Where Temple's bound loses for ¹Σ⁺ and ³Π in Li₃H⁸⁺ (line with spacings R, 3R/2 and R, R = 1 bohr)

Two electrons move in the continuum around fixed nuclei: Li(1), Li(2), H and Li(3) lie on a line in that order, with spacings R, 3R/2 and R, where R = 1. In atomic units Ĥ = h₁ + h₂ + 1/r₁₂, with h = −∇²/2 − 3/r_Li(1) − 3/r_Li(2) − 1/r_H − 3/r_Li(3). Energies omit the nuclear repulsion, 3/1 + 9/1 + 3/1.5 + 3/2.5 + 9/2.5 + 9/3.5 ≈ 21.371. The point group is C∞v, of whose rotations about the z axis only multiples of 45° are used to sort the states. In each of the sectors ¹Σ⁺ (totally symmetric) and ³Π (transforming like x), the levels are E₀ ≤ E₁ ≤ …, with each multiplet counted once. How is a trial function's residual spread over kinetic energy, and what does weighting it gain?

Bounds are rounded outwards (lower ones and ρ down, upper ones up), and gaps and percentages come from the printed numbers. Gaps, w and w·m are rounded up, and shares of ‖r‖² down.

Certified lower bounds on the levels of h include −9.795 (1σ), −7.904 (2σ), −7.645 (3σ), −5.011 (1π), −4.055 (2π) and −3.381 (3π). Their sums bound the levels of Ĥ, as the repulsion is positive. Bazley's projection, 1/r₁₂ ≥ (Q r₁₂ Q)⁻¹ with Q spanned by the pairs of 37 orbitals, restores part of it:

sector | some low configurations without repulsion | Bazley's E₀ ≥ | Bazley's E₁ ≥
¹Σ⁺ | (1σ)² −19.590, 1σ 2σ −17.699, 1σ 3σ −17.440 | −18.184 | −17.077
³Π | 1σ 1π −14.806, 1σ 2π −13.850, 1σ 3π −13.176 | −13.988 | −13.360

For a normalized ψ of K symmetrized correlated Gaussians, λ = ⟨Ĥ⟩ is an upper bound and r = (Ĥ − λ)ψ is the residual. If λ < ρ ≤ E₁, then (Ĥ − E₀)(Ĥ − ρ) ≥ 0, which gives Temple's E₀ ≥ λ − ‖r‖²/(ρ − λ). Even with half its kinetic energy, h is certified to stay above −16.9. So with T the electrons' kinetic energy and any s > 0, Ĥ + c ≥ (T + s)/2 for c = 33.8 + s/2. Dividing the product by Ĥ + c discounts the residual's short wavelengths, and gives the weighted bound E₀ ≥ λ − μ(ρ + c)/(ρ − λ) for a certified μ ≥ 2⟨r|(T + s)⁻¹|r⟩. Both norms are rounded up far enough to cover the rounding of λ.

Both norms come from m(t) = ⟨r|exp(−tT)|r⟩, in which kinetic energies above about 1/t are damped: ‖r‖² = m(0), and μ must be at least 2∫exp(−st)m(t)dt over t > 0. That integrand is convex, so trapezoids overestimate it, and any μ ≥ Σ w·m will do. The weight w is exp(−st) times the lengths of the intervals beside t, with 2/s for the unbounded one. Each sector's first table has m for several bases, and that sum for the largest, all rounded up. Its second compares some smaller bases' gaps with their error, estimated by the height δ of their λ above the best one.

¹Σ⁺ has ρ = −17.077, s = 5 and c = 36.3:

t | m, K = 16 | m, K = 64 | m, K = 256 | w | w·m
0 | 17.4 | 4.25 | 0.612 | 1.00×10⁻⁶ | 6.12×10⁻⁷
1×10⁻⁶ | not computed | not computed | 0.0602 | 5.00×10⁻⁶ | 3.01×10⁻⁷
5×10⁻⁶ | not computed | not computed | 0.0215 | 1.90×10⁻⁵ | 4.09×10⁻⁷
2×10⁻⁵ | not computed | 0.866 | 0.00842 | 9.50×10⁻⁵ | 8.00×10⁻⁷
0.0001 | 7.98 | 0.253 | 0.00249 | 0.000480 | 1.20×10⁻⁶
0.0005 | 3.24 | 0.0778 | 0.000773 | 0.00190 | 1.47×10⁻⁶
0.002 | 1.19 | 0.0271 | 0.000276 | 0.00941 | 2.60×10⁻⁶
0.01 | 0.269 | 0.00702 | 6.63×10⁻⁵ | 0.0457 | 3.03×10⁻⁶
0.05 | 0.0462 | 0.00110 | 8.19×10⁻⁶ | 0.148 | 1.22×10⁻⁶
0.2 | 0.00695 | 0.000125 | 8.44×10⁻⁷ | 0.203 | 1.72×10⁻⁷

The sum is at most 1.19×10⁻⁵. With μ = 1.19×10⁻⁵ and λ = −18.067091 the gap is 1.19×10⁻⁵·19.223/0.990091 ≤ 0.000232, against Temple's 0.612/0.990091 ≤ 0.619. So E₀ ∈ [−18.067323, −18.067091].

K | λ | δ | ‖r‖² | μ | Temple gap/δ | weighted gap/δ
2 | −17.307 | 0.760 | 46.4 | 1.35 | 265 | 148
4 | −17.783 | 0.284 | 39.2 | 0.487 | 196 | 47
8 | −17.982 | 0.0851 | 28.3 | 0.177 | 367 | 44
16 | −18.047 | 0.0201 | 17.4 | 0.0435 | 892 | 43

³Π has ρ = −13.36, s = 10 and c = 38.8 (its Gaussians also reach ³Φ, which Bazley's bound puts above −12.025):

t | m, K = 16 | m, K = 64 | m, K = 256 | w | w·m
0 | 10.1 | 2.89 | 0.587 | 2.00×10⁻⁵ | 1.18×10⁻⁵
2×10⁻⁵ | not computed | not computed | 0.0310 | 0.000100 | 3.10×10⁻⁶
0.0001 | not computed | 0.319 | 0.0102 | 0.000480 | 4.90×10⁻⁶
0.0005 | 2.27 | 0.113 | 0.00412 | 0.00190 | 7.83×10⁻⁶
0.002 | 0.836 | 0.0425 | 0.00198 | 0.00932 | 1.85×10⁻⁵
0.01 | 0.285 | 0.0131 | 0.000735 | 0.0435 | 3.20×10⁻⁵
0.05 | 0.0671 | 0.00250 | 0.000158 | 0.116 | 1.84×10⁻⁵
0.2 | 0.00987 | 0.000327 | 1.99×10⁻⁵ | 0.0474 | 9.44×10⁻⁷

The sum is at most 9.75×10⁻⁵. With μ = 9.75×10⁻⁵ and λ = −13.95368 the gap is 9.75×10⁻⁵·25.44/0.59368 ≤ 0.00418, against Temple's 0.587/0.59368 ≤ 0.989. So E₀ ∈ [−13.95786, −13.95368].

K | λ | δ | ‖r‖² | μ | Temple gap/δ | weighted gap/δ
2 | −13.375 | 0.579 | 22.7 | 0.472 | 2614 | 1383
4 | −13.744 | 0.210 | 21.4 | 0.244 | 265 | 77
8 | −13.868 | 0.0857 | 15.1 | 0.0949 | 347 | 55
16 | −13.928 | 0.0257 | 10.1 | 0.0379 | 692 | 66

At most 2.72 m(t) of ‖r‖² can lie at kinetic energies T < 1/t, so the rest lies higher. That share is shown for the largest basis, using a lower bound on its ‖r‖². The table also gives the factors by which the error and the two norms fall as K grows, and the enclosure's width relative to the ionization energy (the ion's ground energy, from a separate trial function, less this level's upper bound: −9.781 + 18.067 = 8.286 for ¹Σ⁺, −9.781 + 13.953 = 4.172 for ³Π).

sector | share of ‖r‖² | K | δ falls by | μ by | ‖r‖² by | width | seconds for the largest basis
¹Σ⁺ | 1 − 2.72·0.0602/0.610 ≥ 73% at T > 1000000 | 4 → 16 | 14 | 11 | 2.3 | 0.0028% | 54
³Π | 1 − 2.72·0.0310/0.586 ≥ 85% at T > 50000 | 4 → 16 | 8.2 | 6.4 | 2.1 | 0.10% | 73